A moment bootstrap for the Kondo–Heisenberg model on the fluorite net at n = 1/3

Spin-½ electrons move on an infinite three-dimensional lattice with sites A, B and C in each cell. Each site i also has a localized spin ½, labelled i′. Each cell's bonds, with the far end's cell offset in brackets, are A–B, A–C, A–C(1,0,0), B–A(1,0,0), A–C(0,1,0), B–A(0,1,0), A–C(0,0,1), B–A(0,0,1). Coordination numbers are 8 for A, and 4 for B and C.

  H = Σ_bonds [−t T_ij + J′ S_i′·S_j′] + Σ_sites J_K S_i·S_i′,

with T_ij = Σ_σ (c†_iσ c_jσ + h.c.), n_i = n_i↑ + n_i↓ and S_i the spin at i. Here t = 1, J′ = 0.5 and J_K = 6. There are n = 1/3 electrons per site, or 1 per cell, and e is the ground-state energy per site. Which families of operators raise the lower bound on e most?

Bounds on e are rounded outwards (lower ones down, upper ones up). Gaps and percentages come from the rounded bounds.

For any operators O_a, the matrix ⟨O_a† O_b⟩ is positive semidefinite. The expectation values (moments) of a ground state averaged over the symmetries of H obey this. So the least energy of all symmetric moments that do, and that have the given density, is a lower bound, which a sum of squares certifies. Sites are named by position, so B100 is site B of cell (1,0,0). The equations of motion
  [c↑(A111), H] = −[c↑(B011) + c↑(B101) + c↑(B110) + c↑(B111) + c↑(C111) + c↑(C112) + c↑(C121) + c↑(C211)] + 3(S(A111′)·σ c(A111))↑,
  [c↑(B000), H] = −[c↑(A000) + c↑(A001) + c↑(A010) + c↑(A100)] + 3(S(B000′)·σ c(B000))↑
suggest which O to try, with σ the Pauli matrices.

Positive density matrices on single bonds, kept throughout, give e ≥ −3.1576. At that optimum the amplitudes g = ⟨c†_i↑ c_j↑⟩ around the unprimed orbital of site A have Σg² = 8 × 0.1545² ≈ 0.191, above Pauli's limit ⟨n↑⟩(1 − ⟨n↑⟩) = 0.128 × 0.872 ≈ 0.112. Operators are taken from windows: those of radius 0 to 2, counted in bonds, around the site A000 hold 1, 9 and 21 sites. Taking as O every c_i and c†_i in the largest window gives −3.0767. That optimum has Σg² = 8 × 0.121² ≈ 0.117. The orbital is empty, spin up, spin down or doubly occupied with probabilities 0.663, 0.1225, 0.1225 and 0.092, for which Cauchy–Schwarz allows 0.1225(√0.663 + √0.092)² ≈ 0.153. Adding b_iσ = (2n_i,−σ − 1)c_iσ and S_i′ c_i gives −2.7148. With windows of radius 0, 1 and 2 this bound is −3.1576, −3.0305 and −2.7148.

Upper bounds come from trial states. Uncorrelated sites, filled at random so as to minimize just the on-site terms, have energy −1.5. A Fermi sea among frozen local spins (a net spin of 0.17 per site) gives e ≤ −1.6200. Separate rods holding 9/16 of the bonds, in matrix-product states of bond dimension 120, give e ≤ −1.9544. A gap is the distance from a lower bound to −1.9544, relative to the energy −1.5 + 1.9544 = 0.4544 gained over the uncorrelated sites.

Each round now tries every remaining family and keeps the best. One-site operators fill the window of radius 2, and the others that of radius 1, which has 8 bonds. Here a pair i, j is a bond; a triple i, j, k is any three connected sites; l is two bonds from i; ñ_i = n_i − 1. Adjoints and all spin components are included, and an index may be primed. A ground state also has ⟨[H, O]⟩ = 0, which is tried for number-conserving O of low degree whose equation needs no new moments. Each entry is the rise of the rounded lower bound, in percent of the distance 0.7604 from −2.7148 to the upper bound, and 0 stands for anything under 0.05.
family | new moments at first | round 1 | round 2 | round 3 | round 4
{n_i, n_i², S_i S_i′, S_i, c†_i c_j} | 152 | 0 | 14.5 | kept | kept
{c_i c_i, c_i c_j} | 21 | 0 | 0 | 0.8 | 0
ñ_i c_j | 48 | 0.2 | 0.2 | 2.1 | 0.8
S_i c_j | 138 | 8.1 | 11.9 | 8.6 | kept
c†_i c_j c_j | 48 | 0 | 0.1 | 0.1 | 0
S_i S_j | 39 | 12.5 | kept | kept | kept
ñ_i ñ_j | 6 | 0 | 0.2 | 0.1 | 0
S_i b_j | 138 | 3.9 | 9.8 | 7.7 | 1.0
c†_i c_j c_k | 474 | 0 | 0 | 1.6 | 0.1
ñ_i ñ_j c_k | 370 | 0 | 0 | 0 | 0
c_i c_l | 38 | 0 | 0 | 0 | 0
S_i c_l | 376 | 0 | 0.2 | 1.4 | 2.4
⟨[H, O]⟩ = 0 | 0 | 0.2 | 0.2 | 0.4 | 0.1
Once S_i S_j is in, the gain from {n_i, n_i², S_i S_i′, S_i, c†_i c_j} grows from 0% to 14.5%. Once S_i S_j is in, the gain from S_i b_j grows from 3.9% to 9.8%. Most of what S_i b_j offered in round 3 is also supplied by S_i c_j.

In the ladder each row adds to those above it. The last columns are some uncertified means at one optimum. Sums and limits use their unrounded values.
added | moments | largest matrix | seconds for this solve alone | lower bound | gap | S_i·S_i′ on A | S_i·S_i′ on B and C | T_ij | S_i′·S_j′ | Σg² | its Cauchy–Schwarz limit
bonds only | 55 | 10 | <0.1 | −3.1576 | 265% | 0.033 | −0.268 | 0.618 | −0.376 | 0.191 | 0.095
c_i | 64 | 21 | <0.1 | −3.0767 | 247% | −0.152 | −0.152 | 0.484 | −0.653 | 0.117 | 0.153
{b_i, S_i′ c_i} | 124 | 63 | 0.2 | −2.7148 | 167% | −0.194 | −0.180 | 0.364 | −0.477 | 0.066 | 0.150
S_i S_j | 163 | 63 | 0.2 | −2.6195 | 146% | −0.304 | −0.173 | 0.340 | −0.311 | 0.058 | 0.138
{n_i, n_i², S_i S_i′, S_i, c†_i c_j} | 444 | 112 | 2 | −2.5090 | 122% | −0.255 | −0.196 | 0.336 | −0.240 | 0.056 | 0.134
S_i c_j | 544 | 112 | 2 | −2.4437 | 108% | −0.242 | −0.191 | 0.314 | −0.268 | 0.049 | 0.143
S_i c_l | 961 | 207 | 20 | −2.4257 | 104% | −0.217 | −0.199 | 0.314 | −0.270 | 0.049 | 0.140
A spin with eight neighbours has Σ_j S_i·S_j ≥ −2.5. In the row 'c_i', the unprimed orbital of site A holds a spin with probability 0.245, which allows −0.613, yet the sum is −0.701. The later rows respect this to 0.01 on that orbital.

From the bound −2.4257 after round 4, leaving out {b_i, S_i′ c_i} costs 0.3024; c_i costs 0.2834; S_i S_j costs 0.2132; {n_i, n_i², S_i S_i′, S_i, c†_i c_j} costs 0.0888; S_i c_j costs 0.0725; S_i c_l costs 0.0180.

The gap 0.4713 of the best bound splits among the terms of H by the difference of their uncertified means:
term | coefficient per site | mean in the bound | in the best trial state | part of the gap
S_i·S_i′ on A | 2 | −0.21683 | −0.34121 | −0.2488
S_i·S_i′ on B and C | 4 | −0.19860 | −0.18706 | 0.0462
T_ij | −8/3 | 0.31423 | 0.17539 | 0.3702
S_i′·S_j′ | 4/3 | −0.26967 | −0.04209 | 0.3034
These approximate parts add up to 0.4710.

Result: −2.4257 ≤ e ≤ −1.9544, a gap of 104%. The best mean-field energy found, −1.6200, is too high by 0.3344 to 0.8057.